A lower bound from overlapping impurity models for a C₁₃H₁₁ radical with two hexagons in the Hubbard model

The molecule is C₁₃H₁₁, with the SMILES [CH2]c1ccc2cc(C=C)ccc2c1. Its 13 carbons, numbered in that order, have one π orbital each, and the 14 bonds are 1–2–…–9, 10–11–12–13, 2–13, 5–12 and 7–10. The Hamiltonian is H = −t Σ hᵢⱼ + U Σ nᵢ↑nᵢ↓, where hᵢⱼ = Σσ (c†ᵢσ cⱼσ + h.c.) hops along a bond. Here t = 1 and U = 3, so energies are in units of t.

We bound E₀, the lowest energy of this finite lattice model with 13 π electrons, by writing H as small impurity models plus free electrons.

Bounds are rounded outwards (lower ones down, upper ones up). Gaps and their percentages come from the printed numbers.

The Hückel levels are ±2.366, ±1.899, ±1.414, ±1.328, ±0.798, ±0.630 and 0, so 13 free electrons leave an open shell, with one in the orbital at 0. The best determinant found gives −8.151 and a matrix-product state of bond dimension 320 gives E₀ ≤ −9.454. The difference, 1.303, serves as the correlation energy.

Let P be the spin-summed density matrix of free electrons at a temperature τ. For τ = 0.7, the best of seven tried for single atoms, the chemical potential is 0.00 and the occupations, each rounded from its full value, are 1.93, 1.88, 1.77, 1.74, 1.52, 1.42, 1.00, 0.58, 0.48, 0.26, 0.23, 0.12 and 0.07. In P, atom i is tied to just one other orbital, its bath fᵢ ∝ Σ Pᵢⱼcⱼ over j ≠ i. Since 3n↑n↓ = 1.5(n − 1)² + 1.5(n − 1), we take from H, for each atom, the two-orbital piece 1.5(nᵢ − 1)² − vΣσ(c†ᵢσfᵢσ + h.c.), with fᵢ normalized. What remains has no interaction, and the lowest energies of all the parts add up to a lower bound, although the fᵢ overlap. A piece's lowest energy is 0.75 − √(0.5625 + 4v²). Below, fᵢ is row i of 100P, rounded and without its smallest entries; v is tuned; and the slack is the piece's mean in the trial state less its bound.

atom | fᵢ ∝ | v | energy ≥ | slack
1 | 50c₂ − 5c₄ − 4c₁₂ | 0.38 | −0.3178 | 0.146
2 | 50c₁ + 45c₃ + 45c₁₃ − 8c₅ − 4c₁₁ | 0.84 | −1.0899 | 0.112
3 | 51c₄ + 45c₂ − 9c₁₂ − 5c₆ | 0.51 | −0.5161 | 0.098
4 | 51c₃ + 46c₅ − 10c₁₃ − 5c₁ − 4c₇ − 3c₁₁ | 0.55 | −0.5814 | 0.087
5 | 47c₆ + 46c₄ + 42c₁₂ − 9c₁₀ − 8c₂ − 4c₈ | 0.7 | −0.8383 | 0.113
6 | 47c₅ + 46c₇ − 10c₁₁ − 6c₉ − 5c₃ − 3c₁₃ | 0.49 | −0.4841 | 0.103
7 | 46c₆ + 46c₁₀ + 44c₈ − 8c₁₂ − 4c₄ | 0.61 | −0.6821 | 0.123
8 | 56c₉ + 44c₇ − 4c₅ − 4c₁₁ | 0.7 | −0.8383 | 0.086
9 | 56c₈ − 6c₆ − 6c₁₀ | 0.35 | −0.2760 | 0.046
10 | 51c₁₁ + 46c₇ − 9c₅ − 6c₉ − 5c₁₃ | 0.54 | −0.5649 | 0.084
11 | 51c₁₀ + 46c₁₂ − 10c₆ − 4c₂ − 4c₈ − 3c₄ | 0.53 | −0.5485 | 0.093
12 | 47c₁₃ + 46c₁₁ + 42c₅ − 9c₃ − 8c₇ − 4c₁ | 0.75 | −0.9271 | 0.104
13 | 47c₁₂ + 45c₂ − 10c₄ − 5c₁₀ − 3c₆ | 0.48 | −0.4683 | 0.137

The 13 pieces add up to at least −8.1328. H's one-body matrix less theirs has eigenvalues e = ±0.8211, ±0.4227, ±0.1457, ±0.0767, ±0.0025, ±0.0013 and 0, and the remainder is Σ e(n − 1) over those orbitals. With 13 electrons Σ e(n − 1) is at least −2.941, so E₀ ≥ −2.941 − 8.1328 = −11.0738. The 13 pieces' slacks add up to 1.332, which is 82% of the 1.6198 between this and the upper bound.

With P unrounded, τ sets how far the baths reach. A piece can also be a bond with its baths (orthogonalized to it and each other), any one-body terms and tuned shares of U. Each bound is found and verified in about 0.2 s for atoms and 0.9 s for bonds, and gaps are shares of the correlation energy.

τ | neighbours' share of Σ Pᵢⱼ², i ≠ j | E₀ ≥ from 13 atoms | gap | E₀ ≥ from 14 bonds | gap
0.1 | 88% | −11.603 | 165% | −10.524 | 82%
0.2 | 90% | −11.513 | 158% | −10.462 | 77%
0.3 | 92% | −11.350 | 146% | −10.347 | 69%
0.5 | 96% | −11.126 | 128% | −10.153 | 54%
0.7 | 98% | −11.074 | 124% | −10.054 | 46%
1 | 99% | −11.129 | 129% | −10.009 | 43%
2 | 99.9% | −11.334 | 144% | −10.189 | 56%

Without baths, the bounds and gaps are −16.870 (569%) for atoms, −14.361 (377%) for bonds, −11.983 (194%) for triples and −10.576 (86%) for connected sets of four. At best, −10.009 ≤ E₀ ≤ −9.454. At other U, the best of those temperatures give:

U | best determinant | E₀ ≤ | τ | E₀ ≥ from atoms | gap | τ | E₀ ≥ from bonds | gap
0.5 | −15.288 | −15.343 | 0.1 | −15.601 | 469% | 0.2 | −15.448 | 191%
1 | −13.718 | −13.935 | 0.2 | −14.468 | 246% | 0.3 | −14.158 | 103%
2 | −10.647 | −11.467 | 0.5 | −12.597 | 138% | 0.7 | −11.886 | 51%
4 | −6.465 | −7.869 | 1 | −9.791 | 137% | 1 | −8.516 | 46%
8 | −3.427 | −4.453 | 2 | −6.325 | 182% | 2 | −5.020 | 55%